Anisotropic Rabi model with a Kerr term: lowest level of a sector

A doublet (σz = ±1, σ₊ = σ₋† = |↑⟩⟨↓|) couples to an untruncated oscillator a. In units of a's quantum,
H = a†a + 2.5σz + 0.02a†²a² + 0.8(aσ₊ + a†σ₋) + (a†σ₊ + aσ₋).
Enclose the lowest energy E among the states that H connects to |0,↑⟩ (no quanta).

Bounds are rounded outwards (lower ones down, upper ones up). Gaps, misses and percentage errors come from the printed numbers.

aσ₋ annihilates |0,↑⟩, and a†σ₋ and a†σ₊ alternately generate |0,↑⟩, |1,↓⟩, |2,↑⟩, |3,↓⟩, |4,↑⟩, …. In this chain d(n) = ⟨n|H|n⟩ and β(n) = ⟨n−1|H|n⟩², counting sites from 0.
|2j,↑⟩: d(2j) = 2j + 2.5 + 0.02(2j)(2j−1) = 0.08j² + 1.96j + 2.5, β(2j) = 2j.
|2j+1,↓⟩: d(2j+1) = (2j+1) − 2.5 + 0.02(2j+1)(2j) = 0.08j² + 2.04j − 1.5, β(2j+1) = 0.64(2j+1).
Thus d = 2.5, −1.5, 4.54, 0.62, 6.74, 2.9, 9.1, 5.34, … and β = 0, 0.64, 2, 1.92, 4, 3.2, 6, 4.48, ….

For any weight q > 0, a link can lower the energy by at most qψ(n)² + (β/q)ψ(n−1)², by a completed square. So H ≥ diag R, with R(n) = d(n) − q(n) − β(n+1)/q(n+1) and q(0) = 0. The weights q(2j) = 1.25(2j) and q(2j+1) = 0.16(2j+1) give
R(2j) = 0.08j² + 1.96j + 2.5 − 1.25(2j) − 4 = 0.08j² − 0.54j − 1.5,
R(2j+1) = 0.08j² + 2.04j − 1.5 − 0.16(2j+1) − 0.8 = 0.08j² + 1.72j − 2.46.
So R = −1.5, −2.46, −1.96, −0.66, −2.26, … and E ≥ R(1) = −2.46.

Now keep sites 0 to 5 exact. For the tail, q(2j) = 1.25(2j) and q(2j+1) = 0.5(2j+1) give
R(2j) = 0.08j² + 1.96j + 2.5 − 1.25(2j) − 1.28 = 0.08j² − 0.54j + 1.22,
R(2j+1) = 0.08j² + 2.04j − 1.5 − 0.5(2j+1) − 0.8 = 0.08j² + 1.04j − 2.8.
Beyond site 5, R(n) ≥ R(6) = 0.32 ≥ x = −1.999, so there the pivots of H − x, eliminated inwards by p(n) = d(n) − x − β(n+1)/p(n+1), are at least q(n). From q(6) = 7.5, rounding down:
p(5): 4.899 − 6/7.5 → 4.099
p(4): 8.739 − 3.2/4.099 → 7.958
p(3): 2.619 − 4/7.958 → 2.116
p(2): 6.539 − 1.92/2.116 → 5.631
p(1): 0.499 − 2/5.631 → 0.143
p(0): 4.499 − 0.64/0.143 → 0.023
All are positive, so E ≥ −1.999. The state ψ = (9, −50, 13, −8, 2, −1) has Σψ² = 2819 and Σdψ² = 202.5 − 3750 + 767.26 + 39.68 + 26.96 + 2.9 = −2710.7, and the links subtract 2(450√0.64 + 650√2 + 104√1.92 + 16√4 + 2√3.2) ≥ 2917.8, so ⟨H⟩ ≤ (−2710.7 − 2917.8)/2819 ≤ −1.996.

The coupling lowers the level by S = d(1) − E ≈ 0.497. Each row is a separate certificate, whose pivots keep more digits than the worked ones.
last site kept | lower (pivots) | upper (chain cut there) | gap/S | time
1 | −2.43 | −1.65 | 1.6 | 2 ms
2 | −2.021 | −1.951 | 0.14 | 3 ms
3 | −2.007 | −1.987 | 0.040 | 4 ms
5 | −1.99756 | −1.99736 | 4.0e-4 | 4 ms
6 | −1.997507 | −1.997488 | 3.8e-5 | 4 ms
8 | −1.997497621 | −1.997497534 | 1.8e-7 | 4 ms

The bound −2.46 misses by 93% of S, of which 22% is ⟨R⟩ − R(1) and 78% the dropped squares. Uncertified, ⟨a†a⟩ ≈ 1.08 and ⟨σz⟩ ≈ −0.828.

Second-order perturbation theory about site 1 gives −1.5 − 0.64/4 − 2/6.04 ≈ −1.9911, which is too high by 1.3% of S. Without the even links (rotating-wave approximation) the lowest level is in the pair |0,↑⟩, |1,↓⟩, at 0.5 − √(2² + 0.64) ≈ −1.6541, which is too high by 69% of S.

With the couplings scaled by λ, new round weights, and the miss and S taken from each row's upper bound:
λ | bound from the least R | E | its miss/S
0.25 | −1.5660 | [−1.5308, −1.5307] | 115%
0.5 | −1.750 | [−1.624, −1.623] | 103%
1.5 | −3.600 | [−2.655, −2.654] | 82%
2 | −5.00 | [−3.67, −3.66] | 62%
3 | −8.13 | [−6.87, −6.86] | 24%